Handy–Bessis bounds for the potential 2/r − r + r² (five dimensions, ℓ = 1)

A particle in five dimensions has H = p² + V(r), with V = 2/r − r + r² and ħ = 2m = 1. Its angular momentum is ℓ = 1. Bound the lowest level of this sector, E₀.

Bounds, including derived ones, are rounded outwards (lower ones down, upper ones up). Widths come from the printed numbers.

The reduced radial function u obeys −u″ + Uu = Eu, with U = 6r⁻² + 2r⁻¹ − r + r², and vanishes at the origin like r³. The lowest state has no node, so μₜ = ∫rᵗ Gu dr, with G = r³, are the moments of a positive measure. For a test function Gh, (H − E)Gh = GR with
  R = −h″ − 6r⁻¹h′ + (r² − r + 2r⁻¹ − E)h.
At E = E₀, ∫GRu dr = 0. Taking h = rᵗ gives
  μₜ₊₂ − μₜ₊₁ − Eμₜ + 2μₜ₋₁ − t(t + 5)μₜ₋₂ = 0
With μ₀ = 1, in terms of E, μ₁ and μ₋₁,
  μ₂ = E + μ₁ − 2μ₋₁
  μ₃ = −2 + E + μ₁ + Eμ₁ + 4μ₋₁
  μ₄ = 12 + E + E² − μ₁ + 2Eμ₁ + 4μ₋₁ − 2Eμ₋₁
  μ₅ = 12 − 3E + 2E² + 21μ₁ + 3Eμ₁ + E²μ₁ + 8μ₋₁ + 2Eμ₋₁

Their Hankel matrix must be positive, also when weighted by r⁻¹. For instance,
  μ₂ − μ₁² = E + μ₁ − 2μ₋₁ − μ₁² ≥ 0
  μ₁μ₃ − μ₂² = −E² − 2μ₁ − Eμ₁ + 4Eμ₋₁ + Eμ₁² + 8μ₁μ₋₁ − 4μ₋₁² ≥ 0
Where that fails, some h has R > 0, which the integral above forbids at E₀. At E = 5,
  h = r² − 7r + 12.9
  h′ = 2r − 7
  h″ = 2
  R = r⁴ − 8r³ + 14.9r² + 24.1r − 92.5 + 67.8r⁻¹
R is positive for r > 0, with minimum 0.36 at r ≈ 1.59. As h > 0 too, the local energy E + R/h exceeds E, and E₀ > 5 (Barta).
At E = 6.33,
  h = r⁶ − 21r⁵ + 177r⁴ − 750r³ + 1605r² − 1411r + 62
  h′ = 6r⁵ − 105r⁴ + 708r³ − 2250r² + 3210r − 1411
  h″ = 30r⁴ − 420r³ + 2124r² − 4500r + 3210
  R = r⁸ − 22r⁷ + 191.67r⁶ − 792.07r⁵ + 1126.59r⁴ + 3135.5r³ − 16558.65r² + 30079.63r − 25684.46 + 8590r⁻¹
R is positive for r > 0, with minimum 0.37 at r ≈ 2.39. Here h changes sign at r ≈ 0.0463 and 3.68. Kept only where h < 0, so that hR < 0, the test function is a trial state of energy below E, so E₀ < 6.33.
The table has the best bounds found as more moments are used, each with an exactly checked h. Diagonalization guides the search for E. The interval's width is relative to the first excitation energy in this sector, E₁ − E₀ ≈ 3.56.

moments up to | matrix size | E₀ | width | seconds
r² | 2 | ≥ 1.8 | — | 0.01
r⁴ | 3 | ≥ 5.2 | — | 0.02
r⁶ | 4 | [5.85, 8.8] | 0.83 | 0.02
r⁸ | 5 | [5.98, 6.31] | 0.093 | 0.02
r¹⁰ | 6 | [6.190, 6.30] | 0.031 | 0.03
r¹² | 7 | [6.214, 6.237] | 0.0065 | 0.03
r¹⁴ | 8 | [6.2202, 6.2239] | 0.0010 | 0.04
r¹⁶ | 9 | [6.22285, 6.2238] | 2.7×10⁻⁴ | 0.05
r²⁰ | 11 | [6.223049, 6.223072] | 6.5×10⁻⁶ | 0.08
r²⁴ | 13 | [6.2230636, 6.22306475] | 3.2×10⁻⁷ | 0.1

With moments up to r⁸: without the matrix weighted by r⁻¹, only E₀ ≥ 2.8 is found. Any positive factor may multiply both the measure and the test function, which changes the recursion. With moments up to r⁸, and factors scaled to the diagonalized state's size:

factor | E₀ | width
exp(−0.7r) | [6.174, 6.41] | 0.066
exp(−2r) | [6.16, 6.256] | 0.027
exp(−4r) | [6.11, 6.31] | 0.056
exp(−0.2r²) | [6.2189, 6.251] | 0.0090
exp(−0.4r²) | [6.22265, 6.223085] | 1.2×10⁻⁴
exp(−r²) | ≤ 6.52 | —

With the factor exp(−0.4r²),
  R = −h″ + (1.6r − 6r⁻¹)h′ + (0.36r² − r + 5.6 + 2r⁻¹ − E)h
  0.36μₜ₊₂ − μₜ₊₁ + [0.8(2t + 7) − E]μₜ + 2μₜ₋₁ − t(t + 5)μₜ₋₂ = 0
At E = 6.2215,
  h = r⁴ − 8.9r³ + 10r² + 40.1r + 154
  h′ = 4r³ − 26.7r² + 20r + 40.1
  h″ = 12r² − 53.4r + 20
  R = 0.36r⁶ − 4.204r⁵ + 18.2785r⁴ − 30.75265r³ − 12.675r² + 118.83785r − 155.511 + 67.4r⁻¹
R is positive for r > 0, with minimum 0.081 at r ≈ 1.49. Also h > 0, so E₀ > 6.2215.
At E = 6.24,
  h = r² − 4.3r − 6
  h′ = 2r − 4.3
  h″ = 2
  R = 0.36r⁴ − 2.548r³ + 4.7r² + 3.872r − 18.76 + 13.8r⁻¹
R is positive for r > 0, with minimum 0.010 at r ≈ 1.66. Here h changes sign at r ≈ 5.41, so E₀ < 6.24.

moments up to | E₀ with this factor | width | seconds
r² | ≥ 6.03 | — | 0.01
r⁴ | [6.04, 6.238] | 0.056 | 0.02
r⁶ | [6.2225, 6.234] | 0.0032 | 0.02
r⁸ | [6.22265, 6.223085] | 1.2×10⁻⁴ | 0.02
r¹⁰ | [6.22306392, 6.223080] | 4.5×10⁻⁶ | 0.03
r¹² | [6.22306394, 6.22306439] | 1.3×10⁻⁷ | 0.04

E₀ is concave in the coefficient of r² in V, with slope ⟨r²⟩. The same method gives E₀ ≥ 6.0463485 at 0.96 and E₀ ≥ 6.3953828 at 1.04. The chords to E₀ ≤ 6.22306439 at 1 put ⟨r²⟩ in [4.30, 4.42], and diagonalization gives 4.36.

Perturbation theory about the Coulomb potential −12/r, whose lowest state is r³ exp(−2r), multiplies that state by 1 + h₁ + h₂ + …, with
  h₁ = (56r − 3r² − 2r³)/24
  h₂ = (56645r² − 7625r³ − 3895r⁴ + 312r⁵ + 80r⁶)/23040
Its partial sums, of the terms as rounded, compare with the best bounds on E₀ as follows.

order | energy term | sum | (sum − nearer bound)/(E₁ − E₀)
0 and 1 | 85/12 ≈ 7.083 | 7.083 | 0.24
2 | −4039/2304 ≈ −1.753 | 5.330 | −0.25
3 | ≈ 1.876 | 7.206 | 0.28
4 | ≈ −3.280 | 3.926 | −0.65
5 | ≈ 19.232 | 23.158 | 4.8
6 | ≈ −198.017 | −174.859 | −51

Let E* be the lowest level for ℓ = 2. With test functions r⁴ exp(−0.4r²) h,
  R = −h″ + (1.6r − 8r⁻¹)h′ + (0.36r² − r + 7.2 + 2r⁻¹ − E)h
  0.36μₜ₊₂ − μₜ₊₁ + [0.8(2t + 9) − E]μₜ + 2μₜ₋₁ − t(t + 7)μₜ₋₂ = 0
  μ₂ = (−180 + 25E + 25μ₁ − 50μ₋₁)/9
  μ₃ = (−4950 + 625E − 1355μ₁ + 225Eμ₁ + 550μ₋₁)/81
  μ₄ = (333900 − 83375E + 5625E² − 96425μ₁ + 11250Eμ₁ + 130750μ₋₁ − 11250Eμ₋₁)/729
At E = 7.6,
  h = r² + 1000
  h′ = 2r
  h″ = 2
  R = 0.36r⁴ − r³ + 362.8r² − 998r − 418 + 2000r⁻¹
R is positive for r > 0, with minimum 34 at r ≈ 2.04. Also h > 0, so E* > 7.6.
At E = 7.84,
  h = r² − 3.71r − 8
  h′ = 2r − 3.71
  h″ = 2
  R = 0.36r⁴ − 2.3356r³ + 3.39r² + 6.4384r − 20.3 + 13.68r⁻¹
R is positive for r > 0, with minimum 0.018 at r ≈ 2.61. Here h changes sign at r ≈ 5.24, so E* < 7.84.
Moments up to r¹² put E* in [7.82591671, 7.82591710], and E* − E₀ in [1.60285232, 1.60285316].